A sum of squares for two coupled anharmonic coordinates

(a) A particle in two dimensions has H = −∇² + V with V = x⁴/4 + y⁴ + 2xy² − xy + 2y² (ħ²/2m = 1). E₀ is its lowest energy. Enclose E₀ between a sum of squares and a Gaussian.
(b) As in (a), with V = x⁴ + y⁴ + 2xy² − xy + 2y².
(c) As in (a), with V = 2x⁴ + y⁴ + 2xy² − xy + 2y².

Bounds are rounded outwards (lower ones down, upper ones up). Gaps and percentages come from the rounded numbers as printed.

(a) For any real vector field W, H = ΣAᵢ†Aᵢ + U with Aᵢ = ∂ᵢ + Wᵢ and U = V + div W − |W|². So E₀ ≥ min U.

W = (x/2, y/2) has div W = 1 and |W|² = x²/4 + y²/4, so
  U = x⁴/4 + y⁴ + 2xy² − x²/4 − xy + 7y²/4 + 1
    = (1/4)(x² − y² − 3/2)² + (3/4)(y² + x/3 − 2/3)² + (1/2)(xy + 3y/2)² + (5/12)(x − 6y/5 + 2/5)² + (11/40)(y + 8/11)² − 19/176
and E₀ ≥ −19/176 > −0.11.

W = (x/2 − y/4 + 1/4, −x/4 + y + 1/4) has div W = 3/2 and |W|² = 5x²/16 − 3xy/4 + 17y²/16 + x/8 + 3y/8 + 1/8, so
  U = x⁴/4 + y⁴ + 2xy² − 5x²/16 − xy/4 + 15y²/16 − x/8 − 3y/8 + 11/8
    = (1/4)(x² − y² − 23/24)² + (3/4)(y² + x/3 − 17/36)² + (1/2)(xy + 3y/2 − 1/4)² + (1/12)(x + 2/3)² + y²/24 + 6289/6912
and E₀ ≥ 6289/6912 > 0.90.

W = (5y²/6 + 5x/6 − y/6 + 1/20, −x/6 + 7y/6 + 1/4) has div W = 2 and |W|² = 25y⁴/36 + 25xy²/18 − 5y³/18 + 13x²/18 − 2xy/3 + 53y²/36 + 17y/30 + 13/200, so
  U = x⁴/4 + 11y⁴/36 + 11xy²/18 + 5y³/18 − 13x²/18 − xy/3 + 19y²/36 − 17y/30 + 387/200
    = (1/4)(x² − y²/3 + y/6 − 269/180)² + (5/18)(y² + x/5 + 11y/20 − 239/600)² + (1/6)(xy − x/4 + 3y/2 − 3/4)² + (1/288)(x − 14y/5 − 197/75)² + (49/7200)(y + 379/1470)² + 321337/264600
and E₀ ≥ 321337/264600 > 1.21.

Upper bound. Let ψ² be Gaussian with covariance C = [[α, κ], [κ, β]] and mean (x₀, y₀), so that its kinetic energy is tr C⁻¹/4. Here ⟨V⟩ = x₀⁴/4 + 3x₀²α/2 + 3α²/4 + y₀⁴ + 6y₀²β + 3β² + 2x₀y₀² + 2x₀β + 4y₀κ − x₀y₀ − κ + 2y₀² + 2β. With α = 1/2, β = 1/4, κ = 1/16, x₀ = −1/2 and y₀ = −1/8, E₀ ≤ (16/31 + 32/31) + (25/64 + 865/4096 − 19/64 − 1/8 + 17/32) < 2.26.

So 1.21 ≤ E₀ ≤ 2.26, a gap of 43% of the zero-point energy (2.43). Numerically (uncertified) E₀ ≈ 2.130. On the same scale the lower bounds −0.11, 0.90 and 1.21 miss it by 92%, 51% and 38%, and the upper by 5.3%.

(b) W = (2x/3, 2y/3) has div W = 4/3 and |W|² = 4x²/9 + 4y²/9, so
  U = x⁴ + y⁴ + 2xy² − 4x²/9 − xy + 14y²/9 + 4/3
    = (x² − y²/2 + y/4 − 25/72)² + (3/4)(y² + y/6 − 7/36)² + (xy − x/4 + y)² + (3/16)(x − 4y/3)² + (1/12)(y + 4/3)² + 1343/1296
and E₀ ≥ 1343/1296 > 1.03.

W = (4x/5 − y/5 + 1/10, −x/5 + 6y/5 + 3/50) has div W = 2 and |W|² = 17x²/25 − 4xy/5 + 37y²/25 + 17x/125 + 13y/125 + 17/1250, so
  U = x⁴ + y⁴ + 2xy² − 17x²/25 − xy/5 + 13y²/25 − 17x/125 − 13y/125 + 2483/1250
    = (x² − y²/2 + y/10 − 11/25)² + (3/4)(y² + 2x/5 + y/15 − 26/75)² + (xy − x/10 + 7y/10)² + (7/100)(x − 5y/7 + 18/35)² + (32/525)(y + 23/40)² + 208/125
and E₀ ≥ 208/125 > 1.66.

Upper bound. Here ⟨V⟩ = x₀⁴ + 6x₀²α + 3α² + y₀⁴ + 6y₀²β + 3β² + 2x₀y₀² + 2x₀β + 4y₀κ − x₀y₀ − κ + 2y₀² + 2β. With α = 1/3, β = 1/3, κ = 1/30, x₀ = −1/6 and y₀ = −1/15, E₀ ≤ (25/33 + 25/33) + (505/1296 + 17326/50625 − 82/675 − 2/45 + 152/225) < 2.76.

So 1.66 ≤ E₀ ≤ 2.76, a gap of 41% of the zero-point energy (2.67). Numerically (uncertified) E₀ ≈ 2.658. On the same scale the lower bounds 1.03 and 1.66 miss it by 61% and 37%, and the upper by 3.8%.

(c) W = (x, y) has div W = 2 and |W|² = x² + y², so
  U = 2x⁴ + y⁴ + 2xy² − x² − xy + y² + 2
    = 2(x² − y²/2 − 1/4)² + (1/2)(y² − 1/2)² + 2(xy + y/2 − 1/4)² + (1/2)(y + 1/2)² + 3/2
and E₀ ≥ 3/2 = 1.5.

W = (x − y/6 + 1/12, −x/6 + 4y/3 + 1/15) has div W = 7/3 and |W|² = 37x²/36 − 7xy/9 + 65y²/36 + 13x/90 + 3y/20 + 41/3600, so
  U = 2x⁴ + y⁴ + 2xy² − 37x²/36 − 2xy/9 + 7y²/36 − 13x/90 − 3y/20 + 8359/3600
    = 2(x² − y²/4 + y/16 − 23/72)² + (7/8)(y² + 3x/7 + y/28 − 5/14)² + (xy − x/8 + 5y/8 + 1/72)² + (33/448)(x − 9y/11 + 1279/1485)² + (9/176)(y + 17/45)² + 23621/12150
and E₀ ≥ 23621/12150 > 1.94.

Upper bound. Here ⟨V⟩ = 2x₀⁴ + 12x₀²α + 6α² + y₀⁴ + 6y₀²β + 3β² + 2x₀y₀² + 2x₀β + 4y₀κ − x₀y₀ − κ + 2y₀² + 2β. With α = 1/4, β = 1/4, κ = 1/40, x₀ = −1/8 and y₀ = −1/20, E₀ ≤ (100/99 + 100/99) + (865/2048 + 30601/160000 − 109/1600 − 1/32 + 101/200) < 3.04.

So 1.94 ≤ E₀ ≤ 3.04, a gap of 37% of the zero-point energy (2.97). Numerically (uncertified) E₀ ≈ 2.962. On the same scale the lower bounds 1.50 and 1.94 miss it by 49% and 34%, and the upper by 2.6%.